Counting the bound states of a charge screened by a Gaussian cloud

In the continuum in three dimensions, H = −½∇² + V(r) in atomic units, with V(r) = −erfc(0.02r)/r. For E = 0, −0.02 and −0.06, limit the number N(ℓ) of levels below E with angular momentum ℓ, and the total Σ(2ℓ + 1)N(ℓ).

Limits and their constants are rounded outwards to the digits shown (lower ones down, upper ones up), before being turned into whole counts. The tables' limits and the percentages come from the printed numbers.

In t = ln r, N(ℓ) counts the levels of −d²/dt² − q below −λ², where λ = ℓ + ½ and q = r²(E − V)/0.5. At E = 0, q = 2r erfc(0.02r), which peaks at r ≈ 27. As q ≤ 24.04 ≤ 5.5², only ℓ ≤ 4 can count (Hardy). Each nodal interval needs its own share of ∫q₊^p dt, where q₊ = max(q, 0) (Bargmann for p = 1, otherwise Glaser–Martin–Grosse–Thirring):
∫q₊ dt ≈ 56.419, times 1/2, gives N ≤ 28.21/λ
∫q₊² dt ≈ 908.45, times 3/16, gives N ≤ 170.4/λ³
∫q₊⁴ dt ≈ 360400, times 945/8192, gives N ≤ 41580/λ⁷
∫√q₊ dt ≈ 17.856, times 2/π, gives N ≤ 11.37, as V is monotonic (Calogero–Cohn)
Solvable wells in t, with y ∝ r^b, give both limits. Morse's c + A(2y − y²) has ⌈(√A − √(λ² − c))/|b| − ½⌉ levels. Pöschl and Teller's c + Ay/(1 + y)² has ⌈(√(A + b²/4) − 2√(λ² − c))/b − ½⌉ levels. A negative count means none. Interval arithmetic proves:
(a) Aimed at ℓ = 3, y = (r/27)^(2/3) allows q ≥ −11.28 + 35(2y − y²), so N ≥ ⌈8.374 − 3√(λ² + 11.28)/2⌉.
(b) Aimed at ℓ = 0, y = (r/31)^(3/4) allows q ≥ −0.84 + 19(2y − y²), so N ≥ ⌈5.311 − 4√(λ² + 0.84)/3⌉.
(c) Aimed at ℓ = 3, y = (r/24)² allows q ≤ 6.33 + 76y/(1 + y)², so N ≤ ⌈3.888 − √(λ² − 6.33)⌉ for λ² > 6.33.
(d) Aimed at ℓ = 0, y = (r/21)^(5/4) allows q ≤ 0.11 + 100y/(1 + y)², so N ≤ ⌈7.516 − 8√(λ² − 0.11)/5⌉.
The table has the three integral limits that depend on λ, which are to be rounded down, and the lettered ones, which are to be rounded up. Then come the range that all the limits prove, Calogero and Cohn's included, and the true N from a validated node count.
ℓ | p=1 | p=2 | p=4 | (a) | (b) | (c) | (d) | proved | N
0 | 56.5 | 1370 | 5330000 | 3.28 | 3.91 | none | 6.92 | 4–7 | 5
1 | 18.9 | 50.5 | 2440 | 2.85 | 2.96 | none | 5.18 | 3–6 | 4
2 | 11.3 | 10.91 | 68.2 | 2.09 | 1.76 | none | 3.56 | 3–4 | 3
3 | 8.06 | 3.98 | 6.47 | 1.09 | 0.48 | 1.46 | 1.95 | 2 | 2
4 | 6.27 | 1.87 | 1.12 | −0.05 | −0.82 | 0.16 | 0.34 | 0–1 | 0
The total, 46, is bracketed by 4 + 9 + 15 + 14 = 42 and 7 + 18 + 20 + 14 + 9 = 68. For ℓ ≤ 4, Bargmann alone allows 275, and all the integrals 124. Numerically, as λ rises from ½, N drops at λ ≈ 1.11, 1.96, 2.81, 3.65 and 4.49. These have Σλ ≈ 14.02 and Σλ³ ≈ 170.2, which are 50% and 99.9% of their Lieb–Thirring limits, 28.21 and 170.4.

At E = −0.02, q = 2r erfc(0.02r) − 0.04r², which peaks at r ≈ 12 and vanishes at 24.5. As q ≤ 11.87 ≤ 3.5², only ℓ ≤ 2 can count. The integrals are about 23.966, 189.922, 18353 and 10.903, so N ≤ 11.99/λ, 35.62/λ³, 2118/λ⁷ and 6.95.
(a) Aimed at ℓ = 0, y = r/12 allows q ≥ −0.14 + 12(2y − y²), so N ≥ ⌈2.964 − √(λ² + 0.14)⌉.
(b) Aimed at ℓ = 2, y = (r/10)^(5/2) allows q ≤ 3.49 + 39.6y/(1 + y)², so N ≤ ⌈2.067 − 4√(λ² − 3.49)/5⌉ for λ² > 3.49.
(c) Aimed at ℓ = 0, y = (r/12)^(3/4) allows q ≤ 12(2y − y²), so N ≤ ⌈4.119 − 4λ/3⌉.
ℓ | p=1 | p=2 | p=4 | (a) | (b) | (c) | proved | N
0 | 23.98 | 285 | 272000 | 2.33 | none | 3.46 | 3–4 | 3
1 | 7.994 | 10.6 | 124 | 1.41 | none | 2.12 | 2–3 | 2
2 | 4.80 | 2.28 | 3.48 | 0.43 | 0.74 | 0.79 | 1 | 1
The total, 14, is bracketed by 3 + 6 + 5 = 14 and 4 + 9 + 5 = 18.

At E = −0.06, q = 2r erfc(0.02r) − 0.12r², which peaks at r ≈ 6.1 and vanishes at 12.2. As q ≤ 6.07 ≤ 2.5², only ℓ ≤ 1 can count. The integrals are about 12.144, 49.104, 1238.3 and 7.7438, so N ≤ 6.072/λ, 9.207/λ³, 142.9/λ⁷ and 4.93.
(a) Aimed at ℓ = 0, y = r/6.1 allows q ≥ −0.09 + 6(2y − y²), so N ≥ ⌈1.949 − √(λ² + 0.09)⌉.
(b) Aimed at ℓ = 1, y = r/7.1 allows q ≤ 0.53 + 6(2y − y²), so N ≤ ⌈1.950 − √(λ² − 0.53)⌉ for λ² > 0.53.
(c) Aimed at ℓ = 0, y = r/8.4 allows q ≤ 0.03 + 8.1(2y − y²), so N ≤ ⌈2.347 − √(λ² − 0.03)⌉.
ℓ | p=1 | p=2 | p=4 | (a) | (b) | (c) | proved | N
0 | 12.2 | 73.7 | 18300 | 1.36 | none | 1.88 | 2 | 2
1 | 4.05 | 2.73 | 8.37 | 0.41 | 0.64 | 0.86 | 1 | 1
The total is exactly 2 + 3 = 5.